An acceptor in a spherical valence band without spin–orbit coupling under uniaxial strain

The Luttinger parameters are γ₁ = 1 and γ₂ = γ₃ = 0.4. With spin-1 matrices J, in effective atomic units, H = 1.3p² − 1.2(p·J)² + 0.05J_z² − 1/r. Enclose E, the lowest level with F_z = L_z + J_z = 1 and even parity, in the 3D continuum.

Bounds are rounded outwards (lower ones down, upper ones up). Gaps and percentages come from the printed numbers.

The bands' inverse masses are 0.2 and 2.6. At p = 0 the states J_z = 1, 0, −1 have energies 0.05, 0 and 0.05, so the lowest edge is E₀ = 0. The kinetic energy is ½p·Gp for a 9×9 matrix G, whose symmetric choice has eigenvalues −1 (×3), 1.4 (×5) and 5. The momenta commute, so 1.2iε_abc J_c can be added to G_ab for free, which makes them 0.2 (×8) and 7.4.

The kinetic energy is at least 0.1p², and the sector's lowest Coulomb level has n = 1, so E ≥ −1/(2·0.2·1²) ≥ −2.500. From above, the trial function e^(−λr) with nℓ, m, spin = 1s, 0, 1 has ⟨H⟩ = 0.5λ² − λ + 0.05, and λ = 1 gives E ≤ −0.45.

To prove E ≥ ε, show that H − ε has no negative eigenvalue. For a share t of the kinetic energy, write H − ε = [t(p² + λ²)/2 − 1/r] + W. The bracket is diagonal in the Sturmians, which are Coulomb functions with the common exponent λ and ⟨1/r⟩ = 1. Its entries are tλn − 1, with n = radial nodes + ℓ + 1, so only the first few are negative. W is a sum of squares ‖Xψ‖². Projecting each Xψ on a few Sturmians can only lower it, and leaves a finite matrix (Bazley–Fox).

Take t = 0.19, λ = 4.3 and ε = −1.757, so that W = ½p·(G − 0.19)p + diag(0.05045, 0.00045, 0.05045). Drop the last term, which is positive. Let c₁ to c₁₀ be ψ's coefficients on (nℓ, m, spin) = (1s, 0, 1), (2s, 0, 1), (3s, 0, 1), (3d, 2, −1), (3d, 1, 0), (3d, 0, 1), (4s, 0, 1), (4d, 2, −1), (4d, 1, 0), (4d, 0, 1). The bracket is nonnegative on all others, and on these it gives
  −0.183c₁² + 0.634c₂² + 1.451c₃² + 1.451c₄² + 1.451c₅² + 1.451c₆² + 2.268c₇² + 2.268c₈² + 2.268c₉² + 2.268c₁₀².
Projected on n ≤ 3, the term in p·(G − t)p adds
  1.567(c₁ + (√2/3)c₂ − (√3/3)c₃ + (160/81)c₄ − (80√2/81)c₅ + (80√6/243)c₆ − (1/3)c₇ + (80√6/243)c₈ − (80√3/243)c₉ + 0.3292c₁₀)²
  + 1.742(c₂ − (√2/2)c₇ + (80√3/81)c₈ − (40√6/81)c₉ + (40√2/81)c₁₀)²
  + 0.1022(c₄ − (40√2/107)c₅ + 0.3052c₆ + (√6/6)c₈ − 0.2158c₉ + 0.1246c₁₀)²
  + 0.03544(c₅ − 0.1571c₆ + (√6/6)c₉ − 0.06414c₁₀)²
  + 0.02814(c₆ + (√6/6)c₁₀)²
  + 0.08520(c₈ − (40√2/107)c₉ + 0.3052c₁₀)²
  + 0.02954(c₉ − 0.1571c₁₀)²
  + 0.02345(c₁₀)².
The sum has the diagonal 1.38, 2.72, 1.97, 7.67, 4.57, 2.51, 3.31, 8.49, 5.39, 3.33. Eliminating c₁₀ down to c₁ gives the pivots 3.33, 4.43, 4.51, 2.47, 2.36, 3.14, 3.04, 1.52, 0.993, 0.016. With no negative pivots, E ≥ −1.757.

Now every square is projected on n ≤ N + 1 and ℓ ≤ max ℓ + 1. The upper bound is Rayleigh–Ritz's on n ≤ N, with its own λ, and both are checked in interval arithmetic.
N | max ℓ | functions | λ | t | lower | upper | gap/binding | seconds, given λ
1 | 0 | 1 | 4 | 0.198 | −1.69 | −0.4 | 0.82 | 0.09
2 | 1 | 2 | 4 | 0.198 | −1.65 | −0.4 | 0.80 | 0.1
3 | 2 | 6 | 4 | 0.198 | −1.588 | −1.478 | 0.070 | 0.1
5 | 4 | 17 | 4 | 0.196 | −1.5758 | −1.546 | 0.019 | 0.06
7 | 5 | 31 | 4 | 0.196 | −1.5717 | −1.5617 | 0.0064 | 0.07
10 | 6 | 64 | 4 | 0.196 | −1.5695 | −1.5655 | 0.0026 | 0.09
14 | 7 | 104 | 4 | 0.196 | −1.56846 | −1.56721 | 8.0e-4 | 0.1
20 | 8 | 200 | 4 | 0.195 | −1.56800 | −1.56760 | 2.6e-4 | 0.2
28 | 10 | 358 | 4 | 0.195 | −1.56782 | −1.567680 | 8.9e-5 | 0.5
40 | 13 | 634 | 4 | 0.195 | −1.567744 | −1.567696 | 3.1e-5 | 2
The binding energy obeys 1.567696 ≤ −E ≤ 1.567744, and relative gaps use its lower end. The earlier lower bounds fall short of the best upper one by 59% (heaviest mass) and 12% (the worked projection).

Keeping only the lowest angular momenta, at N = 20 and the same λ, with t searched afresh:
max ℓ | its weight in ψ at N = 40 (uncertified) | lower | upper
0 | 0.76957 | −1.59 | −0.4
2 | 0.23042 | −1.56801 | −1.56759
4 | 4.9e-6 | −1.56800 | −1.56760
6 | 1.1e-10 | −1.56800 | −1.56760

The best Ritz function's moments (uncertified), with the first trial's in brackets, are ⟨1/r⟩ ≈ 3.23 (1.00), ⟨r⟩ ≈ 0.522 (1.50), ⟨p²⟩ ≈ 15.2 (1.00), ⟨J_z⟩ ≈ 0.656 (1.00) and ⟨J_z²⟩ ≈ 0.929 (1.00).

Other levels, bounded the same way:
sector | level | lower | upper | level − E ≥ | ≤
F_z = 0, even | 1 | −1.6075 | −1.6073 | −0.0399 | −0.0395
F_z = 1, odd | 1 | −0.6020 | −0.6019 | 0.9656 | 0.9659
F_z = 0, odd | 1 | −0.5751 | −0.5749 | 0.9925 | 0.9929

The sector's lowest level of H + gJ_z² is concave in g, and its slope is the mean ⟨J_z²⟩. So the chords between lower bounds at ±g and E ≤ −1.567696 enclose that mean.
g | lower at g | lower at −g | mean ≥ | ≤
0.01 | −1.558464 | −1.577033 | 0.923 | 0.934
0.002 | −1.565892 | −1.569601 | 0.902 | 0.953
0.0002 | −1.567564 | −1.567930 | 0.66 | 1.17